Is there a gap in a qutrit chain with the moves 012 ↔ 102 ↔ 201 and 122 ↔ 200 ↔ 221?

Each site of an infinite chain has the states |0⟩, |1⟩, |2⟩, and H = Σhᵢ, where hᵢ acts on 3 consecutive sites as P₁ + P₂ + P₃, with orthogonal projectors on
P₁: |012⟩ − 3|102⟩ + |201⟩
P₂: 2|122⟩ − |200⟩ − |221⟩
P₃: |101⟩
Bound Δ, the infimum of the positive spectrum over all finite defects and domain walls between zero-energy states.

All bounds are rounded outwards (lower ones down, upper ones up). The percentage after “at least” comes from the printed bounds, and is rounded down.

The moves conserve the count N(1) − N(2). Up to period 3, the repeating patterns on which no term acts are 0, 1, 2, 02, 12, 001, 022 and 112.

Upper bounds. H maps a finite defect in such patterns only to other shapes and positions of it, and any positive level among these is at least Δ (z is the Bloch phase per step, tried at ±1). A search of hundreds of defects for low levels gave these examples:
- …000 12 111…, …000 20 111… and …000 102 111… form a closed class, which stays in place. On it 11H = [[1,1,−3], [1,1,−3], [−3,−3,9]]. Here there are 2 zero modes, and the next level is 1.
- …222 1 222… and …222 00 222… form a closed class, which travels in steps of 2. On it 6H = [[5−2z−2z⁻¹,1−2z⁻¹], [1−2z,1]]. At z = 1 there is 1 zero mode, and the next level is 1/3.
- …000 10120 111… belongs to a closed class of 15 shapes, which stays in place. Here the lowest level is at most 0.04373.
- …2121 0202… reaches more than 1000 shapes. Keeping 3, 10, 40, 200, 1000 of them, always adding the narrowest neighbour (widths up to 3, 4, 6, 6, 8), and minimizing ⟨H²⟩/⟨H⟩, which ignores zero modes, gives Δ ≤ 0.811, 0.530, 0.0221, 0.00986, 0.00719.

On 4 sites, h₁+h₂ splits the strings on which it acts into connected classes. Those with the lowest nonzero levels are:
0012 0102 0201 (and 5 more with this spectrum): [[1,−3,1], [−3,9,−3], [1,−3,1]]/11, eigenvalues 0 (×2), 1
0122 0200 0221 1022 2012 2102 2201: [[50,−22,−22,−18,6,0,0], [−22,11,11,0,0,0,0], [−22,11,11,0,0,0,0], [−18,0,0,54,−18,0,0], [6,0,0,−18,12,−18,6], [0,0,0,0,−18,54,−18], [0,0,0,0,6,−18,6]]/66, characteristic polynomial x⁴(x − 1)(363x² − 726x + 338), eigenvalues 0 (×4), (33 − 5√3)/33, 1, (33 + 5√3)/33
1012 1102 1201: [[12,−3,1], [−3,9,−3], [1,−3,1]]/11, characteristic polynomial x(11x² − 22x + 10), eigenvalues 0, (11 − √11)/11, (11 + √11)/11
1122 1200 1221 2001 2211: [[4,−2,−2,0,0], [−2,1,1,0,0], [−2,1,5,−2,−2], [0,0,−2,1,1], [0,0,−2,1,1]]/6, eigenvalues 0 (×3), 2/3, 4/3

On 5 sites, h₁+h₂+h₃ has these lowest classes:
01012 01102 01201 10012 10102 10201 20101: [[12,−3,1,0,0,0,0], [−3,9,−3,0,0,0,0], [1,−3,2,0,0,−3,1], [0,0,0,1,−3,1,0], [0,0,0,−3,20,−3,0], [0,0,−3,1,−3,10,−3], [0,0,1,0,0,−3,12]]/11, characteristic polynomial x(1331x⁶ − 7986x⁵ + 18524x⁴ − 20856x³ + 11546x² − 2676x + 108), eigenvalues 0, 0.0503, 0.659, 0.746, 1.25, …
the 18 strings connected to 01122: eigenvalues 0 (×7), 0.0230, 0.520, 0.622, 0.741, …
the 9 strings connected to 01202: characteristic polynomial x⁵(2178x⁴ − 8712x³ + 12631x² − 7838x + 1759), eigenvalues 0 (×5), 0.622, 0.759, 1.24, 1.38
the 13 strings connected to 01222: eigenvalues 0 (×7), 0.608, 0.645, 0.811, 1.11, …
11122 11200 11221 12001 12211 20011 22111 (and 1 more with this spectrum): [[4,−2,−2,0,0,0,0], [−2,1,1,0,0,0,0], [−2,1,5,−2,−2,0,0], [0,0,−2,1,1,0,0], [0,0,−2,1,5,−2,−2], [0,0,0,0,−2,1,1], [0,0,0,0,−2,1,1]]/6, characteristic polynomial x⁴(x − 1)(9x² − 18x + 7), eigenvalues 0 (×4), (3 − √2)/3, 1, (3 + √2)/3

Lower bounds. Let εₘ be the least nonzero level of m consecutive terms with open ends. Terms more than 2 apart commute, so their products are ≥ 0, and ‖h‖ ≤ 1. Squaring the block and adding its translates, as Knabe did, then gives Δ ≥ (mεₘ − 2²)/(m − 2), which no length below makes positive. A semidefinite program also looks for a γ for which H² − γH splits into positive m-term pieces and positive distant products, so Δ ≥ γ.
m | largest matrix | εₘ ≥ | in the class of | unknowns in the program | γ | seconds
3 | 18 | 0.0229 | 01122 | 23 | fails (≈ −0.54) | 0.05
4 | 33 | 0.0155 | 011122 | 190 | fails (≈ −0.51) | 0.2
5 | 119 | 0.00955 | 0011122 | 1515 | fails (≈ −0.087) | 2

So Δ ≤ 0.00719, and none of these lower bounds is positive. The level ε₅ exceeds Δ by at least 32%.